Ising tree of seven spins with a mode that reaches one spin

With Pauli matrices X, Y, Z, and no cut-off on the quanta, whose energy is the unit,
H = h + a†a + gV(a + a†), g = 0.8,
h = 0.25(X₁ + X₂ + X₃ + X₄ + X₅ + X₆ + X₇) + 0.5(Z₁Z₂ + Z₂Z₃ + Z₃Z₄ + Z₃Z₆ + Z₄Z₅ + Z₆Z₇),
V = X₄.
Enclose the lowest energy E.

Bounds are rounded outwards (lower ones down, upper ones up). Gaps come from the printed numbers.

h has the lowest level −3.3085. With |A|² = A†A, dropping |a + gV|² leaves h − 0.64V² ≥ −3.949, where
V² = 1.
The bound ignores the commutators
C = [h, V] = i(Z₃Y₄ + Y₄Z₅),
D = [V, C] = −2(Z₃Z₄ + Z₄Z₅),
C†C = 2 + 2Z₃Z₅.

Eigenstates have ⟨[H, Va]⟩ = ⟨(C − V)a − gV²⟩ = 0. Adding cg times this and its adjoint turns the square into |a + g(1 − c)V − gcC|², and leaves h − g²[(1 + c²)V² − c(1 − c)D + c²C†C]. Its lowest level, a lower bound on E for any c, is at least −3.779 at c = 0.1, −3.737 at 0.15, −3.722 at 0.2, −3.732 at 0.25 and −3.768 at 0.3 (near the best of eleven values tried, 60 ms in all). For c = 0.2 the operator is
h − 0.6656V² + 0.1024D − 0.0256C†C = −0.7168 + 0.25(X₁ + X₂ + X₃ + X₄ + X₅ + X₆ + X₇) + 0.5(Z₁Z₂ + Z₂Z₃ + Z₃Z₆ + Z₆Z₇) + 0.2952(Z₃Z₄ + Z₄Z₅) − 0.0512Z₃Z₅.

The adiabatic bound works with the coordinate q = (a + a†)/2 instead. The zero-point energy of an oscillator of frequency κ gives a†a ≥ (1 − κ²)q² − (1 − κ)/2, and what is left can be minimized at each q. The lowest level of h + 1.6qV is concave in q, so it lies above its chords, and its slope is at most 1.6 in size. At q = −1, −0.8, …, 1 it is at least −4.034, −3.769, −3.536, −3.36, −3.274, −3.309, −3.45, −3.662, −3.915, −4.192, −4.481. With κ = 0.35 the worst piece is −3.036 − 1.445q + 0.8775q² − 0.325, at q ≈ 0.823, so E ≥ −3.956. A finer and wider grid gives −3.955 at κ = 0.35, and a coherent state at q = 0.7 gives E ≤ −3.560.

Ritz gives −3.549 with 1 quantum, −3.616 with 2 and −3.63880 with 4. From below, E ≥ x if every 128×128 pivot Fₙ = h + n − x − (n + 1)g²VFₙ₊₁⁻¹V is positive, where a completed square shows Fₙ ≥ n/2 for large n. With that and Ritz at 16 quanta, E is in [−3.6394854, −3.6394853] (0.3 s). Relative to the shift from h's level (≈ 0.331) the gaps are 94% (square), 25% (commutator) and 95% (adiabatic).

uncertified means | h | D | C†C
lowest level at c = 0 | −3.31 | 3.57 | 3.70
at c = 0.2 | −3.28 | 3.07 | 3.42
Ritz state, with ⟨a†a⟩ ≈ 0.34 | −3.14 | 2.34 | 3.32

As g varies, with the lower bounds on the left:
g | square | commutator (c) | adiabatic (κ) | E | coherent state
0.2 | −3.349 | −3.334 (0.2) | −3.390 (0.9) | [−3.326, −3.325] | −3.312
0.4 | −3.469 | −3.409 (0.2) | −3.517 (0.75) | [−3.378, −3.377] | −3.328
0.6 | −3.669 | −3.536 (0.2) | −3.701 (0.55) | [−3.476, −3.475] | −3.389
0.8 | −3.949 | −3.722 (0.2) | −3.955 (0.35) | [−3.640, −3.639] | −3.560
1.2 | −4.749 | −4.343 (0.15) | −4.718 (0.15) | [−4.283, −4.282] | −4.261
1.6 | −5.869 | −5.382 (0.1) | −5.820 (0.1) | [−5.350, −5.349] | −5.343